Two strictly correlated electrons in a row of two model atoms

On a continuous line, the density ρ is a sum of normalized peaks, with weights 1.1 for exp(−2|x|) and 0.9 for exp(−3|x − 4|). Pairs at distance d repel with w = exp(−d/5)/d. V is the least mean repulsion of any plan, a joint distribution of the two positions with density ρ.

Bounds on the repulsion are rounded outwards (lower ones down, upper ones up). Gaps come from the printed numbers.

Let N(x) be the mean number to the left of x. For falling, convex w, Seidl's plan is optimal (Colombo, De Pascale and Di Marino): draw t uniformly from (0, 1), and put the electrons where N(x) = t and t + 1. It keeps the count in every interval as steady as whole numbers allow. Here the electrons' territories meet at x = 0.85.

To bound its energy, cut t into K equal slices. Since w is convex, a pair's mean repulsion in a slice is at least w at its mean distance (Jensen), and at most the chord of w there, drawn across all distances that the positions' ranges allow (w at the least, if they are unbounded). For K = 5, with the chords from unrounded positions:
t | ranges of the positions | mean positions | repulsion ≥ | ≤
0 to 0.2 | −∞ to −0.51, 0.85 to 3.50 | −1.01, 2.26 | 0.159 | 0.562
0.2 to 0.4 | −0.51 to −0.16, 3.50 to 3.87 | −0.31, 3.72 | 0.110 | 0.113
0.4 to 0.6 | −0.16 to 0.05, 3.87 to 4.04 | −0.05, 3.96 | 0.111 | 0.113
0.6 to 0.8 | 0.05 to 0.30, 4.04 to 4.27 | 0.16, 4.14 | 0.113 | 0.115
0.8 to 1 | 0.30 to 0.85, 4.27 to ∞ | 0.53, 4.60 | 0.108 | 0.148

Averaging over the slices, with the last upper bound standing for V in gap/V:
K | V ≥ | V ≤ | gap/V | time
1 | 0.119 | no bound | – | <0.01 s
2 | 0.119 | 0.551 | 349% | <0.01 s
5 | 0.1202 | 0.2102 | 73% | 0.01 s
20 | 0.1230 | 0.1314 | 6.8% | 0.05 s
100 | 0.12350 | 0.12425 | 0.61% | 0.2 s
500 | 0.123569 | 0.123651 | 0.066% | 0.9 s

The dual certificate is the Kantorovich potential u, whose slope at x is the leftward force from the other electron when one is at x. With u(−∞) = 0, uncertified and from unrounded positions:
x | ρ | N(x) | the other | u′ | u
−2 | 0.020 | 0.010 | 0.9 | 0.105 | 0.197
−1.5 | 0.055 | 0.027 | 1.0 | 0.144 | 0.259
−1 | 0.15 | 0.074 | 1.5 | 0.142 | 0.336
−0.5 | 0.40 | 0.202 | 3.5 | 0.050 | 0.373
0 | 1.1 | 0.550 | 4.0 | 0.051 | 0.398
0.5 | 0.40 | 0.898 | 4.5 | 0.051 | 0.423
1 | 0.15 | 1.026 | −1.5 | −0.141 | 0.423
1.5 | 0.056 | 1.073 | −1.0 | −0.144 | 0.346
2 | 0.023 | 1.091 | −0.9 | −0.105 | 0.284
2.5 | 0.022 | 1.101 | −0.8 | −0.076 | 0.239
3 | 0.070 | 1.121 | −0.8 | −0.059 | 0.206
3.5 | 0.30 | 1.200 | −0.5 | −0.050 | 0.179
4 | 1.4 | 1.550 | 0.0 | −0.051 | 0.154
4.5 | 0.30 | 1.900 | 0.5 | −0.051 | 0.128
5 | 0.067 | 1.978 | 0.8 | −0.044 | 0.104

Moving the peaks, with their shapes fixed (K = 200):
centres | V ≥ | V ≤
0, 2 | 0.32000 | 0.32043
0, 3 | 0.18721 | 0.18753
0, 6 | 0.06741 | 0.06770
0, 8 | 0.04489 | 0.04521